Temple's inequality by Wick ordering in two dimensions

(a) A particle in two dimensions has H = −∇² + V with V = x⁴/5 + 2y⁴ + xy/2 + 4y² (ħ²/2m = 1). E₀ is its lowest energy. Enclose E₀ from the mean and variance of H in a Gaussian.
(b) As in (a), with V = x⁴/5 + 2y⁴ + x² + xy/2 + 4y².
(c) As in (a), with V = x⁴/5 + 2y⁴ + 4x² + xy/2 + 4y².

Bounds are rounded outwards (lower ones down, upper ones up), and energy variances are rounded up. Gaps and percentages come from the rounded numbers as printed.

(a) The ground state is unchanged by every reversal of coordinates that keeps V; let E₁ be the next such level. With V₀ = x² + 4y²,
  V − V₀ = (1/5)(x² − 5y²/4 − 5/2)² + (27/16)(y² − 10/27)² + (1/2)(xy + 1/2)² − 347/216
V₀'s first such excited state is the one that grows as x² times its Gaussian, at 1 + 2 + 2 + 2 = 7, so E₁ ≥ 7 − 347/216 > 53/10 = ρ. If E₁ ≥ ρ, then (H − E₀)(H − ρ) ≥ 0, so a state of mean energy η < ρ and variance σ² gives Temple's bounds η − σ²/(ρ − η) ≤ E₀ ≤ η.

If a Gaussian φ² gives x the variance α, the Wick powers :x²: = x² − α, :x³: = x³ − 3αx and :x⁴: = x⁴ − 6αx² + 3α² are orthogonal, with ⟨(:xⁿ:)²⟩ = n!αⁿ. Mixed powers are their products. In them, the constant term of Hφ/φ is η and the rest gives σ².

Take φ = e^(−x²/2 − 3y²/2), with variances (1/2, 1/6). Then
  Hφ/φ = x⁴/5 + 2y⁴ − x² + xy/2 − 5y² + 4
    = (1/5):x⁴: + 2:y⁴: − (2/5):x²: + (1/2):xy: − 3:y²: + 179/60
  σ² = (1/5)²(3/2) + 2²(1/54) + (2/5)²(1/2) + (1/2)²(1/12) + 3²(1/18) ≤ 0.735
with 68% of that from :y²:. So η = 179/60 and E₀ ≥ 179/60 − 0.735/(53/10 − 179/60) = 4447/1668 > 2.666.

Take φ = e^(−x²/2 − 5y²/4), with variances (1/2, 1/5). Then
  Hφ/φ = x⁴/5 + 2y⁴ − x² + xy/2 − 9y²/4 + 7/2
    = (1/5):x⁴: + 2:y⁴: − (2/5):x²: + (1/2):xy: + (3/20):y²: + 147/50
  σ² = (1/5)²(3/2) + 2²(24/625) + (2/5)²(1/2) + (1/2)²(1/10) + (3/20)²(2/25) ≤ 0.321
with 48% of that from :y⁴:. So η = 147/50 and E₀ ≥ 147/50 − 0.321/(53/10 − 147/50) = 33087/11800 > 2.803.

So 2.803 ≤ E₀ ≤ 2.940, a gap of 4.7% of the zero-point energy (2.90). Numerically (uncertified) E₀ ≈ 2.8992. On the same scale the lower bounds 2.666 and 2.803 miss it by 8.0% and 3.3%, and the upper bounds 2.984 and 2.940 by 2.9% and 1.4%.

(b) With V₀ = 9x²/4 + 4y²,
  V − V₀ = (1/5)(x² − 5y²/4 − 25/8)² + (27/16)(y² − 25/54)² + (1/2)(xy + 1/2)² − 527/216
V₀'s first such excited state is the one that grows as x² times its Gaussian, at 3/2 + 2 + 3 + 3 = 19/2, so E₁ ≥ 19/2 − 527/216 > 7 = ρ.

Take φ = e^(−x²/2 − 3y²/2), with variances (1/2, 1/6). Then
  Hφ/φ = x⁴/5 + 2y⁴ + xy/2 − 5y² + 4
    = (1/5):x⁴: + 2:y⁴: + (3/5):x²: + (1/2):xy: − 3:y²: + 209/60
  σ² = (1/5)²(3/2) + 2²(1/54) + (3/5)²(1/2) + (1/2)²(1/12) + 3²(1/18) ≤ 0.835
with 60% of that from :y²:. So η = 209/60 and E₀ ≥ 209/60 − 0.835/(7 − 209/60) = 41093/12660 > 3.245.

Take φ = e^(−5x²/8 − 5y²/4), with variances (2/5, 1/5). Then
  Hφ/φ = x⁴/5 + 2y⁴ − 9x²/16 + xy/2 − 9y²/4 + 15/4
    = (1/5):x⁴: + 2:y⁴: − (33/400):x²: + (1/2):xy: + (3/20):y²: + 3411/1000
  σ² = (1/5)²(384/625) + 2²(24/625) + (33/400)²(8/25) + (1/2)²(2/25) + (3/20)²(2/25) ≤ 0.203
with 76% of that from :y⁴:. So η = 3411/1000 and E₀ ≥ 3411/1000 − 0.203/(7 − 3411/1000) > 3.354.

So 3.354 ≤ E₀ ≤ 3.411, a gap of 1.7% of the zero-point energy. Numerically (uncertified) E₀ ≈ 3.3993. On the same scale the lower bounds 3.245 and 3.354 miss it by 4.5% and 1.3%, and the upper bounds 3.484 and 3.411 by 2.5% and 0.34%.

(c) With V₀ = 4x² + 4y²,
  V − V₀ = (1/5)(x² − 5y²/2)² + 3y⁴/4 + (xy + 1/4)² − 1/16
V₀'s first such excited state is the one that grows as x² times its Gaussian, at 2 + 2 + 4 + 4 = 12, so E₁ ≥ 12 − 1/16 > 119/10 = ρ.

Take φ = e^(−x² − 3y²/2), with variances (1/4, 1/6). Then
  Hφ/φ = x⁴/5 + 2y⁴ + xy/2 − 5y² + 5
    = (1/5):x⁴: + 2:y⁴: + (3/10):x²: + (1/2):xy: − 3:y²: + 1049/240
  σ² = (1/5)²(3/32) + 2²(1/54) + (3/10)²(1/8) + (1/2)²(1/24) + 3²(1/18) ≤ 0.6
with 83% of that from :y²:. So η = 1049/240 and E₀ ≥ 1049/240 − 0.6/(119/10 − 1049/240) > 4.2911.

Take φ = e^(−x² − 5y²/4), with variances (1/4, 1/5). Then
  Hφ/φ = x⁴/5 + 2y⁴ + xy/2 − 9y²/4 + 9/2
    = (1/5):x⁴: + 2:y⁴: + (3/10):x²: + (1/2):xy: + (3/20):y²: + 1731/400
  σ² = (1/5)²(3/32) + 2²(24/625) + (3/10)²(1/8) + (1/2)²(1/20) + (3/20)²(2/25) ≤ 0.183
with 84% of that from :y⁴:. So η = 1731/400 and E₀ ≥ 1731/400 − 0.183/(119/10 − 1731/400) > 4.3033.

So 4.3033 ≤ E₀ ≤ 4.3275, a gap of 0.56% of the zero-point energy. Numerically (uncertified) E₀ ≈ 4.31849. On the same scale the lower bounds 4.2911 and 4.3033 miss it by 0.63% and 0.35%, and the upper bounds 4.3709 and 4.3275 by 1.2% and 0.21%.